Relaxation rate of a facilitated spin chain

In equilibrium the sites of an infinite chain independently hold 0 or 1, with probabilities 1/3 and 2/3. Site i is redrawn at rate 1 if at least one of the sets {i + 2} and {i − 1, i + 1, i + 3} holds only 1's, and is frozen otherwise. Bound the generator's gap Δ.

All bounds are rounded outwards (lower ones down, upper ones up). The percentage width comes from the printed bounds, as does the percentage after “at least”, which is rounded down.

Minus the generator is H = Σhᵢ, where hᵢ = g(1 − average over site i), and the rate g depends on the context, which is written with a dot for that site. A site with 111 on its right is always mobile, so that string can spread to free any site, and only constants are invariant.

On 2 free sites (in parentheses) between fixed ones, the nonzero blocks of H are
0(00,01)010 (and 7 more with this spectrum): [[2,−2], [−1,1]]/3, eigenvalues 0, 1
0(00,01,10,11)101 (and 3 more with this spectrum): [[2,0,−2,0], [0,2,0,−2], [−1,0,3,−2], [0,−1,−1,2]]/3, characteristic polynomial x(x − 1)(3x² − 6x + 2), eigenvalues 0, (3 − √3)/3, 1, (3 + √3)/3
0(00,01,10,11)110 (and 3 more with this spectrum): [[4,−2,−2,0], [−1,3,0,−2], [−1,0,3,−2], [0,−1,−1,2]]/3, eigenvalues 0, 1 (×2), 2

On 3 free sites, the slowest blocks of H are
0(000,001,010,011,100,101,110,111)010 (and 3 more with this spectrum): [[2,−2,0,0,0,0,0,0], [−1,3,0,0,0,−2,0,0], [0,0,2,−2,0,0,0,0], [0,0,−1,3,0,0,0,−2], [0,0,0,0,2,−2,0,0], [0,−1,0,0,−1,4,0,−2], [0,0,0,0,0,0,2,−2], [0,0,0,−1,0,−1,−1,3]]/3, characteristic polynomial x(x − 1)(3x² − 6x + 2)(27x⁴ − 108x³ + 135x² − 60x + 8), eigenvalues 0, 0.238, (3 − √3)/3, 0.508, 1, …
0(000,001,010,011,100,101,110,111)101: [[2,0,−2,0,0,0,0,0], [0,4,0,−2,0,−2,0,0], [−1,0,3,−2,0,0,0,0], [0,−1,−1,4,0,0,0,−2], [0,0,0,0,2,0,−2,0], [0,−1,0,0,0,3,0,−2], [0,0,0,0,−1,0,3,−2], [0,0,0,−1,0,−1,−1,3]]/3, characteristic polynomial x(x − 1)²(3x² − 6x + 2)(9x³ − 36x² + 39x − 8), eigenvalues 0, 0.266, (3 − √3)/3, 1 (×2), 1.48, …

Upper bounds. A test function Σₓe^(ikx)uₓ gives Δ ≤ f/S, its Dirichlet form over its variance, per site. Below, [w] is 1 where the string w occurs and 0 elsewhere. For u = [000000] at k = 0, f sums probability × rate × |change|² over one direction of each move that contributes: 00000(1→0)01 4/6561 × 1/3 × 4; 00000(1→0)11 8/6561 × 1/3 × 1; 10000(1→0)01 8/6561 × 1/3 × 1. S is the Fourier sum of the covariances at all distances, and both come from unrounded values. The best few distinct bounds from each length of string, with k the best multiple of π/2 or π/3 for each u:
u | mean | covariance at distance 0, 1, … | k | S | f | Δ ≤
[0] | 1/3 | 2/9 | 0 | 2/9 | 124/729 | 62/81
[00] | 1/9 | 8/81, 2/81 | 0 | 4/27 | 32/243 | 8/9
[01] | 2/9 | 14/81, −4/81 | π | 22/81 | 172/729 | 86/99
[000] | 1/27 | 26/729, 8/729, 2/729 | 0 | 46/729 | 32/729 | 16/23
[100] | 2/27 | 50/729, −4/729, −4/729 | π/2 | 58/729 | 16/243 | 24/29
[0000] | 1/81 | 80/6561, 26/6561, 8/6561, 2/6561 | 0 | 152/6561 | 32/2187 | 12/19
[00000] | 1/243 | 242/59049, 80/59049, 26/59049, 8/59049, … | 0 | 158/19683 | 32/6561 | 48/79
[000000] | 1/729 | 0.00137, 0.000455, 80/531441, 26/531441, … | 0 | 1444/531441 | 32/19683 | 216/361
Optimizing u on 2, 3, 7, 9 sites (2, 4, 64, 256 parameters, 0.2 s) gives Δ ≤ 0.741, 0.525, 0.367, 0.344 at k = 0.

Lower bounds. Let εₘ be the least nonzero level of m consecutive terms with the worst fixed boundary. Terms more than 3 apart commute, so their products are ≥ 0, and ‖h‖ ≤ 1. Squaring the block and adding its translates, as Knabe did, then gives Δ ≥ (mεₘ − 3²)/(m − 3), which no length below makes positive. More flexibly, a semidefinite program makes Σᵢⱼhᵢhⱼ/(m − |i − j|) − γΣhᵢ/m + Y⊗1 − 1⊗Y ≥ 0 on the block, where Y acts on the excited states of m − 1 terms, within each class of strings that they connect. Over all translates Y cancels and only distant products are missing, so H² ≥ γH and Δ ≥ γ.
m | largest matrix | εₘ ≥ | that boundary | unknowns in Y | γ | seconds
4 | 16 | 0.1682 | 0…010 | 308 | 0.0952 | 0.1
5 | 32 | 0.1682 | 0…100 | 1360 | 0.211 | 0.9
6 | 64 | 0.1682 | 0…000 | 5712 | 0.234 | 32
7 | 128 | 0.1682 | 0…000 | – | not run | 0.09
8 | 256 | 0.1682 | 0…000 | – | not run | 0.3

What mattered at m = 5. Each version of that inequality is limited by a worst block state (uncertified), whose products at distance 0, 1, … add up to about the best γ, in units of its energy. With Y = 0 it has 15, 29, 42, 14, ≈0% of its energy on successive terms, whereas Y forces equal shares.
version | % of its energy in the leading contexts | products by distance | γ
Y = 0 | 1·101: 42, 0·010: 32, 0·111: 11, 1·010: 10, the rest: 5 | 1.000, −0.528, −0.668, 0.027, ≈0 | none
no products beyond distance 3 | 0·010: 49, 1·101: 17, 0·011: 12, 0·111: 9, the rest: 13 | 1.000, −0.250, −0.576, −0.049 | 0.125
full | 0·010: 60, 1·101: 20, 0·011: 7, 0·111: 5, the rest: 8 | 1.000, −0.355, −0.485, 0.032, 0.020 | 0.211

So 0.234 ≤ Δ ≤ 0.344, a width of 32% of the upper bound. The level ε₈ ≤ 0.1683, with 14, 23, 50, 13, ≈0, ≈0, ≈0, ≈0% of its energy on successive terms (averaged over its degenerate states), lies at least 28% below Δ: the ends put it inside the bulk gap.